Bounds on the pair-binding energy of an open chain of 11 sites in the attractive Hubbard model

The 11 sites have one orbital each, and the 10 bonds are 1–2–…–11. The Hamiltonian is H = −t Σ hᵢⱼ + U Σ nᵢ↑nᵢ↓, where hᵢⱼ = Σσ (c†ᵢσ cⱼσ + h.c.) hops along a bond. Here t = 1 and U = −6, so energies are in units of t.

E(N) is the lowest energy of this finite lattice model with N electrons and any spin. We bound Δ = E(6) + E(4) − 2E(5).

Bounds are rounded outwards (lower ones down, upper ones up). Differences and percentages come from the printed numbers.

The one-electron levels are ±1.932, ±1.732, ±1.414, ±1, ±0.518 and 0, so five free electrons leave an open shell, with one in the orbital at −1.414. Site by site, the frontier orbital is (0.29, 0.41, 0.29, 0, −0.29, −0.41, −0.29, 0, 0.29, 0.41, 0.29) at −1.414.

energy | N = 4 | N = 5 | N = 6 | second difference
free electrons | −7.328 | −8.742 | −10.156 | 0.000
least interaction energy | −12 | −12 | −18 | −6
best determinant found (upper bounds) | −13.352 | −15.179 | −20.026 | −3.020
Lanczos vector (upper bounds) | −14.294 | −16.156 | −21.242 | −3.224

The Lanczos vectors have spins 0, 1/2 and 0. To prove Δ < 0, a lower bound on E(5) must exceed the mean of its neighbours' upper bounds, −17.768. For each N we minimize ⟨H⟩ over moments for which ⟨A†B⟩ is a positive semidefinite matrix and ⟨A†(Σnᵢ − N)⟩ = 0, averaging over the symmetry (1↔11, 2↔10, 3↔9, 4↔8, 5↔7), and verify the dual solution in interval arithmetic. For N = 5 every multiplet has a member with total Sᶻ = ½, so that is fixed too. Rung 0 draws A and B from 1, cᵢσ, nᵢ, nᵢ↑nᵢ↓, cᵢ↑cᵢ↓ and the spins Sᵢ, and each later rung adds a family, all together with adjoints, spin-rotated images and i ↔ j.

rung | added | most moments | seconds | E(4) ≥ | E(5) ≥ | E(6) ≥ | Δ ≥ | Δ ≤
0 | – | 393 | 0.2 | −19.328 | −20.743 | −28.157 | −15.173 | 5.950
1 | nᵢ↓cᵢ↑ on the 11 sites | 563 | 0.3 | −14.858 | −17.623 | −21.926 | −4.472 | −0.290
2 | c†ⱼ↓cᵢ↑cᵢ↓ on the 10 bonds | 1096 | 1.3 | −14.742 | −17.308 | −21.803 | −4.233 | −0.920
3 | nᵢcⱼ↑ on the 10 bonds | 1933 | 3.7 | −14.367 | −16.449 | −21.419 | −3.474 | −2.638
4 | c†ᵢσ cⱼσ′ and cᵢσ cⱼσ′ on the 10 bonds | 2710 | 8.5 | −14.367 | −16.444 | −21.417 | −3.472 | −2.648
5 | c†ₖ↓cᵢ↑cᵢ↓ on the 9 pairs i, k two bonds apart | 3634 | 23 | −14.344 | −16.396 | −21.351 | −3.383 | −2.744

Rung 1 is the first to prove Δ < 0, so no chemical potential makes N = 5 the ground state. Moving one electron between two separate copies that hold 5 each lowers their total energy by 2.744 to 3.383. The last brackets on the three energies are 0.050, 0.240 and 0.109 wide, which makes that on Δ 0.639 wide, or 20% of the trial states' |Δ|.

Rung 4 gives these bounds when it is told less about the sector. With only the mean number fixed, it admits an equal mixture of 4 and 6 electrons, so no list of operators could prove Δ < 0.

rung 4 with | E(4) ≥ | E(5) ≥ | E(6) ≥ | Δ ≥ | Δ ≤
no condition on Sᶻ | −14.367 | −17.917 | −21.417 | −3.472 | 0.298
only ⟨Σnᵢ⟩ = N | −14.367 | −17.917 | −21.417 | −3.472 | 0.298

These are some of the last rung's uncertified moments, with the symmetry-averaged trial states' in brackets.

moment | N = 4 | N = 5 | N = 6
⟨n₁⟩ | 0.043 (0.045) | 0.083 (0.081) | 0.143 (0.142)
⟨n₂⟩ | 0.266 (0.296) | 0.373 (0.431) | 0.647 (0.723)
⟨n₃⟩ | 0.486 (0.555) | 0.565 (0.661) | 0.710 (0.772)
⟨n₄⟩ | 0.534 (0.568) | 0.598 (0.592) | 0.544 (0.430)
⟨n₅⟩ | 0.464 (0.393) | 0.588 (0.496) | 0.604 (0.545)
⟨n₆⟩ | 0.417 (0.288) | 0.585 (0.478) | 0.704 (0.777)
Σ⟨nᵢ↑nᵢ↓⟩ | 1.673 (1.681) | 1.710 (1.694) | 2.531 (2.549)

Around other electron numbers, rung 3 gives:

N | E(N) ≥ | E(N) ≤ | Δ ≥ | trial Δ | Δ ≤
2 | −7.197 | −7.187 | – | – | –
3 | −9.253 | −9.097 | −3.370 | −3.287 | −2.975
4 | −14.367 | −14.294 | 2.886 | 3.335 | 3.481
5 | −16.449 | −16.156 | −3.474 | −3.224 | −2.638
6 | −21.419 | −21.242 | 2.537 | 3.309 | 3.663
7 | −23.498 | −23.019 | −3.585 | −3.151 | −2.193
8 | −28.204 | −27.947 | 2.182 | 3.288 | 3.802
9 | −30.214 | −29.587 | – | – | –